A rational local energy for a quadratic-plus-quartic potential on the line

(a) A particle on the line has H = −d²/dx² + V with V = x⁴/4 + 9x² (ħ²/2m = 1). E₀ is its lowest energy. Bound E₀ by Barta's inequality, with a polynomial factor in the positive function, and by a trial state.
(b) As in (a), with V = x⁴ + 9x².
(c) As in (a), with V = 4x⁴ + 9x².

Bounds are rounded outwards (lower ones down, upper ones up). Gaps and percentages come from the rounded numbers as printed.

(a) The ground state has no node, so work among even states. By symmetry all formulas are written for x > 0.

If ψ > 0 and U = Hψ/ψ, the energy of any gψ is ∫ψ²(g′² + Ug²), so E₀ ≥ inf U.

Take ψ = φ = e^(−151x²/100). Then
  ψ′/φ = −151x/50
  ψ″/φ = 22801x²/2500 − 151/50
  U = x⁴/4 − 301x²/2500 + 151/50
  U − 4807/1600 = x⁴/4 − 301x²/2500 + 1/64 = (1/4)(x² − 1/4)² + 23x²/5000 ≥ 0
so E₀ ≥ 4807/1600 > 3.00437.

Take ψ = (1 + 7x²/50)φ with φ = e^(−33x²/20). Then
  ψ′/φ = −231x³/500 − 151x/50
  ψ″/φ = 7623x⁴/5000 + 429x²/50 − 151/50
  U = (7x⁶/200 − 73x⁴/5000 + 21x²/50 + 151/50)/(1 + 7x²/50)
  (7x² + 50)(U − 1509/500) = 7x⁶/4 − 73x⁴/100 − 63x²/500 + 1/10 = (x² − 1/2)²(7x²/4 + 1/50) + (x² − 3/10)² + 113x²/2000 + 1/200 ≥ 0
so E₀ ≥ 1509/500 = 3.018.

Take ψ = (1 + x²/4 + 43x⁴/2000)φ with φ = e^(−44x²/25). Then
  ψ′/φ = −473x⁵/6250 − 397x³/500 − 151x/50
  ψ″/φ = 20812x⁶/78125 + 15103x⁴/6250 + 20621x²/2500 − 151/50
  U = (43x⁸/8000 − 812x⁶/78125 + 261x⁴/3125 + 1879x²/2500 + 151/50)/(1 + x²/4 + 43x⁴/2000)
  (43x⁴ + 500x² + 2000)(U − 1509/500) = 43x⁸/4 − 12992x⁶/625 + 18633x⁴/500 − 29x²/5 + 4 = (841/400)(x² − 40/29)² + (43/4)x⁴(x² − 3/2)² + 28657x⁶/2500 + 1372x⁴/125 ≥ 0
so E₀ ≥ 1509/500 = 3.018.

Upper bound. The mean energy of any trial state is at least E₀. The state ψ = e^(−ax²/2) has ⟨xⁿ⁺²⟩/⟨xⁿ⟩ = (n + 1)/(2a), and kinetic energy a/2. So ⟨H⟩ = a/2 + 3/(16a²) + 9/(2a), which has a minimum near a = 3.04, and a = 61/20 gives E₀ ≤ 61/40 + 75/3721 + 90/61 < 3.02057.

So 3.01800 ≤ E₀ ≤ 3.02057, a gap of 0.085% of the zero-point energy. Numerically (uncertified) E₀ ≈ 3.020508. On the same scale the lower bounds 3.00437, 3.01800 and 3.01800 miss it by 0.53%, 0.083% and 0.083%, and the upper by 0.0021%.

(b) Take ψ = φ = e^(−49x²/32). Then
  ψ′/φ = −49x/16
  ψ″/φ = 2401x²/256 − 49/16
  U = x⁴ − 97x²/256 + 49/16
  U − 1209/400 = x⁴ − 97x²/256 + 1/25 = (x² − 1/5)² + 27x²/1280 ≥ 0
so E₀ ≥ 1209/400 = 3.0225.

Take ψ = (1 + x²/2 + 7x⁴/80)φ with φ = e^(−51x²/25). Then
  ψ′/φ = −357x⁵/1000 − 169x³/100 − 77x/25
  ψ″/φ = 18207x⁶/12500 + 25551x⁴/5000 + 18741x²/2500 − 77/25
  U = (7x⁸/80 − 8453x⁶/50000 + 1949x⁴/5000 + 3759x²/2500 + 77/25)/(1 + x²/2 + 7x⁴/80)
  (7x⁴ + 40x² + 80)(U − 123/40) = 7x⁸ − 8453x⁶/625 + 9659x⁴/1000 − 339x²/125 + 2/5 = (x² − 4/5)²[7(x² − 1/4)² + 33x²/40 + 3/16] + 1751x⁶/5000 + 137x⁴/500 ≥ 0
so E₀ ≥ 123/40 = 3.075.

Upper bound. The state ψ = e^(−ax²/2) has ⟨xⁿ⁺²⟩/⟨xⁿ⟩ = (n + 1)/(2a), and kinetic energy a/2. So ⟨H⟩ = a/2 + 3/(4a²) + 9/(2a), which has a minimum near a = 3.15, and a = 19/6 gives E₀ ≤ 19/12 + 27/361 + 27/19 = 13339/4332 < 3.0792.

So 3.0750 ≤ E₀ ≤ 3.0792, a gap of 0.14% of the zero-point energy. Numerically (uncertified) E₀ ≈ 3.07859. On the same scale the lower bounds 3.0225 and 3.0750 miss it by 1.8% and 0.12%, and the upper by 0.020%.

(c) Take ψ = φ = e^(−13x²/8). Then
  ψ′/φ = −13x/4
  ψ″/φ = 169x²/16 − 13/4
  U = 4x⁴ − 25x²/16 + 13/4
  U − 99/32 = 4x⁴ − 25x²/16 + 5/32 = 4(x² − 25/128)² + 15/4096 ≥ 0
so E₀ ≥ 99/32 = 3.09375.

Take ψ = (1 + 11x²/20)φ with φ = e^(−87x²/40). Then
  ψ′/φ = −957x³/400 − 13x/4
  ψ″/φ = 83259x⁴/8000 + 174x²/25 − 13/4
  U = (11x⁶/5 − 11659x⁴/8000 + 51x²/25 + 13/4)/(1 + 11x²/20)
  (11x² + 20)(U − 13/4) = 44x⁶ − 11659x⁴/400 + 101x²/20 = 44x²(x² − 1/3)² + 223x⁴/1200 + 29x²/180 ≥ 0
so E₀ ≥ 13/4 = 3.25.

Upper bound. The state ψ = e^(−ax²/2) has ⟨xⁿ⁺²⟩/⟨xⁿ⟩ = (n + 1)/(2a), and kinetic energy a/2. So ⟨H⟩ = a/2 + 3/a² + 9/(2a), which has a minimum near a = 3.52, and a = 7/2 gives E₀ ≤ 7/4 + 12/49 + 9/7 = 643/196 < 3.28062.

A more flexible state does better. Take ψ = (1 + 3x²/5)φ with φ = e^(−9x²/4), so that ψ′/φ = −27x³/10 − 33x/10. Averaging over the normalized φ², ⟨xⁿ⁺²⟩/⟨xⁿ⟩ = (n + 1)/9, so ⟨x²⟩ = 1/9, ⟨x⁴⟩ = 1/27, ⟨x⁶⟩ = 5/243 and ⟨x⁸⟩ = 35/2187. Then
  norm = ⟨9x⁴/25 + 6x²/5 + 1⟩ = 1/75 + 2/15 + 1 = 86/75
  kinetic = ⟨729x⁶/100 + 891x⁴/50 + 1089x²/100⟩ = 3/20 + 33/50 + 121/100 = 101/50
  potential = ⟨36x⁸/25 + 201x⁶/25 + 74x⁴/5 + 9x²⟩ = 28/1215 + 67/405 + 74/135 + 1 = 422/243
and E₀ ≤ (101/50 + 422/243)/(86/75) = 45643/13932 < 3.27613.

So 3.25000 ≤ E₀ ≤ 3.27613, a gap of 0.80% of the zero-point energy. Numerically (uncertified) E₀ ≈ 3.275776. On the same scale the lower bounds 3.09375 and 3.25000 miss it by 5.6% and 0.79%, and the upper bounds 3.28062 and 3.27613 by 0.15% and 0.011%.